Combining N-representability conditions on a budget: 7 electrons in 7 orbitals of TiNH⁻

TiNH⁻. It lies along z. Bond lengths in Å: Ti–N 1.72. We keep 7 electrons in 7 localized ROHF/def2-SVP orbitals of the doublet, and freeze the other 24. Filled in the mean field: 1 = πx(Ti–N), 2 = πy(Ti–N), 3 = s(Ti). Half filled: 4 = dxy(Ti). Empty: 5 = πx*(Ti–N), 6 = πy*(Ti–N), 7 = outer s(Ti). Outer orbitals lie beyond the valence shells.

H = Σ h_pq E_pq + ½ Σ (pq|rs)(E_pq E_rs − δ_qr E_ps), where E_pq = a_p†a_q + b_p†b_q, and a and b annihilate up and down electrons. Our bounds are for this finite model, defined by these rounded integrals, with h_pq = h_qp, (pq|rs) = (qp|rs) = (rs|pq) and all others zero. All energies are in millihartree.
h11 = −2324, h22 = −2324, h33 = −1314, h44 = −2073, h55 = −2078, h66 = −2078, h77 = −979, h15 = 60, h26 = 60, h37 = 289
(11|11) = 525, (11|22) = 479, (11|33) = 196, (11|44) = 322, (11|55) = 389, (11|66) = 371, (11|77) = 171, (22|22) = 525, (22|33) = 196, (22|44) = 322, (22|55) = 371, (22|66) = 389, (22|77) = 171, (33|33) = 218, (33|44) = 273, (33|55) = 259, (33|66) = 259, (33|77) = 182, (44|44) = 691, (44|55) = 569, (44|66) = 569, (44|77) = 233, (55|55) = 572, (55|66) = 532, (55|77) = 223, (66|66) = 572, (66|77) = 223, (77|77) = 160
(12|12) = 23, (13|13) = 6, (14|14) = 4, (15|15) = 91, (16|16) = 7, (17|17) = 1, (23|23) = 6, (24|24) = 4, (25|25) = 7, (26|26) = 91, (27|27) = 1, (34|34) = 6, (35|35) = 6, (36|36) = 6, (37|37) = 32, (45|45) = 22, (46|46) = 22, (47|47) = 5, (56|56) = 20, (57|57) = 6, (67|67) = 6
(11|15) = −86, (11|26) = −72, (11|37) = −36, (22|15) = −72, (22|26) = −86, (22|37) = −36, (33|15) = 28, (33|26) = 28, (33|37) = −51, (44|15) = 111, (44|26) = 111, (44|37) = −98, (55|15) = 69, (55|26) = 61, (55|37) = −86, (66|15) = 61, (66|26) = 69, (66|37) = −86, (77|15) = 23, (77|26) = 23, (77|37) = −36
(12|16) = −7, (12|25) = −7, (12|34) = 2, (12|47) = −2, (12|56) = 9, (13|24) = 2, (13|46) = 1, (13|57) = −2, (14|23) = 2, (14|45) = 8, (14|67) = −1, (15|26) = 76, (15|37) = −22, (16|25) = 7, (16|34) = 1, (16|47) = −1, (16|56) = 4, (17|35) = −2, (17|46) = −1, (17|57) = 1, (23|45) = 1, (23|67) = −2, (24|46) = 8, (24|57) = −1, (25|34) = 1, (25|47) = −1, (25|56) = 4, (26|37) = −22, (27|36) = −2, (27|45) = −1, (27|67) = 1, (34|47) = −5, (34|56) = 3, (35|46) = 1, (35|57) = −5, (36|45) = 1, (36|67) = −5, (45|67) = −2, (46|57) = −2, (47|56) = −3

What is the best lower bound on the energy E of the lowest doublet that we can find, if the conditions that we add to P, Q and G may cost 5000 in all? The variational 2-RDM (two-electron reduced density matrix) lower bound, or bootstrap, is a semidefinite program. Its unknowns are the one- and two-body moments (expectation values), and it minimizes ⟨H⟩ under conditions that the true state meets. The moments that it finds, the minimizer, need not be those of any state. They can be taken real, and averaged over spin rotations and the changes of orbitals' signs that leave H unchanged. For an open shell, averaging over rotations makes the program smaller but the bound weaker. We start with the sum rules ⟨N⟩ = 7, ⟨E_pq N⟩ = 7⟨E_pq⟩ and ⟨S²⟩ = ¾, and with ⟨O†O⟩ ≥ 0 for every O that removes two electrons (the P condition), adds two (Q) or moves one (G).

For orbital 1, say, α1 = a1†a1, β1 = b1†b1, α1′ = 1 − α1, n1 = E11, m1 = 2 − n1, q1 = n1 − 1, S1 is its spin, and z1, s1 and d1 project on zero, single and double occupation. A configuration lists the number of electrons in each orbital. The upper bound comes from a trial state, here the lowest doublet eigenvector, at −7550.745. Its main configurations, with their weights rounded down, are 2221000 89.8%, 1121110 2.8%, 0221200 1.1%, 2021020 1.1%, 1221100 1.1%, 2121010 1.1%. Numbers are computed in floating point unless they are called proved. Proved bounds are rounded outwards. Unproved energies and gains can be off by 1 in their last digit, as we round them so that they add up. Working uses the printed numbers, an expectation value given without working uses the unrounded moments, and a 0 may be a small number rounded.

P, Q and G give −7557.377, which leaves a gap of 6.632. We show a few of the moments, rounded, in units of 10⁻⁴. We mostly pick ones that differ a lot from the trial state's, or that a test below depends on.
moment | meaning | trial state | minimizer
m2q4 | holes in πy(Ti–N) times excess electrons in dxy(Ti) | 0 | −305
m3n7 | holes in s(Ti) times electrons in outer s(Ti) | 429 | 696
q4n5 | excess electrons in dxy(Ti) times electrons in πx*(Ti–N) | 0 | −318
q4n6 | excess electrons in dxy(Ti) times electrons in πy*(Ti–N) | 0 | −318
q4n7 | excess electrons in dxy(Ti) times electrons in outer s(Ti) | 0 | −110
E62q4 | an electron from πy(Ti–N) to πy*(Ti–N), times excess electrons in dxy(Ti) | 0 | 135
E51E62 | electrons from πx(Ti–N) to πx*(Ti–N) and from πy(Ti–N) to πy*(Ti–N) | −3067 | −3300
Against the trial state, the minimizer changes the terms of H that move no electrons by +1.67. Among the others, it saves most on moving two electrons from πx(Ti–N) and πy(Ti–N) to πx*(Ti–N) and πy*(Ti–N) (−3.50), then a pair from πx(Ti–N) to πx*(Ti–N) (−3.42), then a pair from πy(Ti–N) to πy*(Ti–N) (−3.42).

Erdahl's T1 condition is ⟨O†O + OO†⟩ ≥ 0 for any sum O of products of three annihilators. The three-body terms cancel. T2 is like T1, but for products of a creator followed by two annihilators. The negative eigenvalues of the whole T1 matrix, over spin orbitals, add up to −3110 in those units, with most weight on products of the orbitals 137 (12%), 237 (12%), 347 (8%) and 145 (7%). Those of T2 add up to −11015, led by 5†37 (4%), 6†37 (4%), 7†47 (2%) and 3†34 (2%).

To find the numbered tests, we scan thousands of simple inequalities at the minimizer, and pick a few that it breaks, favouring short ones with a large estimated gain.

(1) X = m3 − q4 − n7, or 3 less the electrons in s(Ti), dxy(Ti) and outer s(Ti), takes integer values, so X² ≥ X.
⟨X⟩ = ⟨m3 − q4 − n7⟩ = 420 − (−117) − 453 = 84
⟨X²⟩ = ⟨1 + m3 + n7 + 2 z3 − s4 + 2 d7 − 2 m3q4 − 2 m3n7 + 2 q4n7⟩ = 10000 + 420 + 453 + 2(137) − 9874 + 2(161) − 2(−11) − 2(696) + 2(−110) = 5
⟨½X(X − 1)⟩ = ½(5) − ½(84) = −39.5, which is impossible. The trial state gives 0.7.

(2) An odd number of electrons in πx*(Ti–N) and πy*(Ti–N) leaves a net spin. With Y = 2 q4 + n5 + n6 − 1 and T = S5 + S6, Y + 2Tz is odd, so its square is at least 1, and averaging over rotations gives 3Y² + 4T² ≥ 3.
⟨Y²⟩ = ⟨5 − 4 q4 − n5 − n6 − 4 s4 + 2 d5 + 2 d6 + 4 q4n5 + 4 q4n6 + 2 n5n6⟩ = 50000 − 4(−117) − 858 − 858 − 4(9874) + 2(204) + 2(204) + 4(−318) + 4(−318) + 2(432) = 8392
⟨T²⟩ = ⟨¾ s5 + ¾ s6 + 2 S5·S6⟩ = ¾(451) + ¾(451) + 2(−71) = 534.5
⟨3Y² + 4T² − 3⟩ = 3(8392) + 4(534.5) − 30000 = −2686, which is impossible. The trial state gives 2005.

(3) This tests the amplitude for moving an electron from πy(Ti–N) to πy*(Ti–N) with the T1 operators u = a4b4a6 and v = a2a4b4, writing (u,v) for ⟨u†v + vu†⟩.
(u,u) = ⟨α4β4α6 + α4′β4′α6′⟩ = ⟨½ − ½ q4 − ½ s4 + ½ q4n6⟩ = 5000 − ½(−117) − ½(9874) + ½(−318) = −37.5, which is already impossible
(v,v) = ⟨α2α4β4 + α2′α4′β4′⟩ = ⟨½ + ½ q4 − ½ s4 − ½ m2q4⟩ = 5000 + ½(−117) − ½(9874) − ½(−305) = 157
(u,v) = ⟨−a6†a2 + a6†a2α4 + a6†a2β4⟩ = ⟨½ E62q4⟩ = ½(135) = 67.5
For O = 2u − v, (O,O) = 4(−37.5) + 157 − 4(67.5) = −263, which is impossible. The trial state gives 1.6.

(4) An odd number of electrons in πy(Ti–N) and πx*(Ti–N) leaves a net spin. With Y = m2 + 2 q4 + n5 − 1 and T = S2 − S5, Y + 2Tz is odd, so 3Y² + 4T² ≥ 3.
⟨Y²⟩ = ⟨5 − m2 − 4 q4 − n5 + 2 z2 − 4 s4 + 2 d5 + 4 m2q4 + 2 m2n5 + 4 q4n5⟩ = 50000 − 816 − 4(−117) − 858 + 2(179) − 4(9874) + 2(204) + 4(−305) + 2(406) + 4(−318) = 8384
⟨T²⟩ = ⟨¾ s2 + ¾ s5 − 2 S2·S5⟩ = ¾(458) + ¾(451) − 2(29) ≈ 624
⟨3Y² + 4T² − 3⟩ = 3(8384) + 4(624) − 30000 = −2352, which is impossible. The trial state gives 2048.

Braces limit O to some orbitals. Three sets in braces give the orbitals for each of O's three factors. Doublet or quartet limits O to that spin. We can ask that a few orbitals have a positive reduced density matrix, with only the electron numbers and spins that the other orbitals can complete. Its higher moments are new unknowns, shared with any other condition on those orbitals.
A condition's cost is its number of Lagrange multipliers: one for an equation or inequality, and r(r + 1)/2 for each spin block with r rows, which makes 3724 for P, Q and G. Its least eigenvalue is that of its matrix at the current minimizer, in the moments' units, with a row for each distinct product of operators. Its gain is the rise in the bound when we add it and solve again. A density matrix has a row for each allowed state. Higher moments are chosen to make the least eigenvalue as large as possible, even where kept conditions share them.
These are the candidates, each tried on its own. Some come from the tests. The others are of types drawn at random, with any orbitals picked from many choices for a large estimated gain, at this minimizer or at the one with another candidate added.
condition | cost | least eigenvalue | gain
(a) density matrix of {4,5,6} | 105 | −3.5 | 0.588
(b) (4) for every choice of orbitals | 210 | – | 0.337
(c) density matrix of {2,4,5,6} | 943 | −2.3 | 1.732
(d) quartet T2 on {1,2,4,5,6} | 1275 | −40 | 0.493
(e) quartet T2 on {1,3,4,5,7} | 1275 | −61 | 0.639
(f) T2 on {1,2,3,5,6,7}†{3,7}{3,4,7} | 1347 | −82 | 1.387
(g) T1 on {2,3,4}{1,3,4,7}{2,4,6,7} | 1675 | −85 | 1.630
(h) density matrices of {1,3,5,7} and {2,3,6,7} | 1886 | −1.8 | 2.612

Do the gains add? We try some pairs.
conditions | cost | sum of their gains | gain together
(a) and (b) | 315 | 0.925 | 0.588
(a) and (d) | 1380 | 1.081 | 1.032
(a) and (e) | 1380 | 1.227 | 1.118
(a) and (g) | 1780 | 2.218 | 1.969
(b) and (c) | 1153 | 2.069 | 1.732
(b) and (d) | 1485 | 0.830 | 0.939
(c) and (e) | 2218 | 2.371 | 2.370
(d) and (g) | 2950 | 2.123 | 1.963
(e) and (f) | 2622 | 2.026 | 1.542
(e) and (g) | 2950 | 2.269 | 1.834
(f) and (g) | 3022 | 3.017 | 2.078
(f) and (h) | 3233 | 3.999 | 2.678
Of these pairs, (f) and (h) overlap most, by 1.321. (b) and (d) help each other most, by 0.109.

These are all the combinations that fit the budget and leave no room for another candidate.
conditions | cost | sum of their gains | gain together
(a), (b), (c), (d) and (e) | 3808 | 3.789 | 2.411
(a), (b), (c), (d) and (f) | 3880 | 4.537 | 2.792
(a), (b), (c), (d) and (g) | 4208 | 4.780 | 2.801
(a), (b), (c), (d) and (h) | 4419 | 5.762 | 3.890
(a), (b), (c), (e) and (f) | 3880 | 4.683 | 2.900
(a), (b), (c), (e) and (g) | 4208 | 4.926 | 2.864
(a), (b), (c), (e) and (h) | 4419 | 5.908 | 3.944
(a), (b), (c), (f) and (g) | 4280 | 5.674 | 2.953
(a), (b), (c), (f) and (h) | 4491 | 6.656 | 3.859
(a), (b), (c), (g) and (h) | 4819 | 6.899 | 3.872
(a), (b), (d), (e) and (f) | 4212 | 3.444 | 2.009
(a), (b), (d), (e) and (g) | 4540 | 3.687 | 2.317
(a), (b), (d), (e) and (h) | 4751 | 4.669 | 3.431
(a), (b), (d), (f) and (g) | 4612 | 4.435 | 2.534
(a), (b), (d), (f) and (h) | 4823 | 5.417 | 3.439
(a), (b), (e), (f) and (g) | 4612 | 4.581 | 2.406
(a), (b), (e), (f) and (h) | 4823 | 5.563 | 3.187
(a), (c), (d), (e) and (f) | 4945 | 4.839 | 2.914
(a), (d), (g) and (h) | 4941 | 5.323 | 3.692
(a), (e), (g) and (h) | 4941 | 5.469 | 3.527
(f), (g) and (h) | 4908 | 5.629 | 3.259
We keep (a), (b), (c), (e) and (h). Adding up the separate gains would have chosen (a), (b), (c), (g) and (h), and lost 0.072.

The gap is now 2.688. What is still wrong with the minimizer?
moment | meaning | trial state | minimizer
m1n5 | holes in πx(Ti–N) times electrons in πx*(Ti–N) | 1019 | 1132
S4·S5 | spin correlation of dxy(Ti) and πx*(Ti–N) | 51 | 114
S6·S7 | spin correlation of πy*(Ti–N) and outer s(Ti) | −9 | −43
E73 | an electron from s(Ti) to outer s(Ti) | 1236 | 1253
E62² | a pair from πy(Ti–N) to πy*(Ti–N) | −2000 | −2191
Against the trial state, the minimizer changes the terms of H that move no electrons by +5.06. Among the others, it saves most on moving an electron from s(Ti) to outer s(Ti) (−2.22), then a pair from πy(Ti–N) to πy*(Ti–N) (−1.74), then a pair from πx(Ti–N) to πx*(Ti–N) (−1.70).

The negative eigenvalues of T1 add up to −1141, led by 145 (15%), 347 (12%), 245 (9%) and 246 (8%). Those of T2 add up to −3818, led by 4†15 (5%), 5†45 (4%), 4†37 (4%) and 4†25 (3%).

(5) This tests the amplitude for moving an electron from πx(Ti–N) to πx*(Ti–N) with the T1 operators u = a1b4a5, v = a1a4b5 and w = a4a5b5.
(u,u) = ⟨α1β4α5 + α1′β4′α5′⟩ = ⟨¼ m1 + ¼ n5 − ¼ m1q4 − ¼ m1n5 + ¼ q4n5 − ⅓ S1·S4 + ⅓ S1·S5 − ⅓ S4·S5⟩ = 22
(v,v) = ⟨α1α4β5 + α1′α4′β5′⟩ = ⟨¼ m1 + ¼ n5 − ¼ m1q4 − ¼ m1n5 + ¼ q4n5 + ⅓ S1·S4 − ⅓ S1·S5 − ⅓ S4·S5⟩ = 137
(w,w) = ⟨α4α5β5 + α4′α5′β5′⟩ = ⟨½ − ½ q4 − ½ n5 + d5 + ½ q4n5⟩ = 4752
(u,v) = ⟨−a4†b5†b4a5⟩ = ⟨⅔ S4·S5⟩ = 76
(u,w) = ⟨−a4†b5†b4a1⟩ = ⟨−⅙ E51 − ⅙ E51q4 − ⅓ E41E54⟩ = 418
(v,w) = ⟨a5†a1 − a5†a1α4 − a5†a1β5⟩ = ⟨⅓ E51 − ½ E51n5 − ⅙ E51q4 + ⅙ E41E54⟩ = 99
For O = 17u − 6v − w, (O,O) = 289(22) + 36(137) + 4752 − 204(76) − 34(418) + 12(99) = −12486, which is impossible. The trial state gives 5273.

T2′ extends T2 by letting each of its two squares add its own single annihilators, on any of the same orbitals, to O.
Leaving out each addition in turn would lose 0.000, 0.000, 0.803, 0.173 and 1.574. So (4) for every choice of orbitals, for one, could now be dropped. For comparison, P, Q and G would leave 3.106 with all of T1 at a cost of 6958, or 0.701 with all of T2′ at a cost of 74781.

For the member of the multiplet with Sz = S, which S₊ annihilates, instead of the average over rotations, P, Q and G alone would cost 10675 and leave an energy gap of 4.007.

For the conditions that we kept, the Lagrange multipliers write H as a constant plus terms with nonnegative expectation values (a sum-of-squares certificate, too long to print). Rounding them and the trial state, checking in exact arithmetic and rounding the result outwards proves −7553.433 ≤ E ≤ −7550.744.
Evaluating the certificate in the trial state shows where the remaining gap is, rounded so as to add up: 0.137 in P, 0.261 in Q, 1.445 in G, 0.081 in the density matrix of {4,5,6}, 0.155 in the density matrix of {2,4,5,6}, 0.210 in quartet T2 on {1,3,4,5,7} and 0.399 in the density matrices of {1,3,5,7} and {2,3,6,7}. The other condition has under 0.001.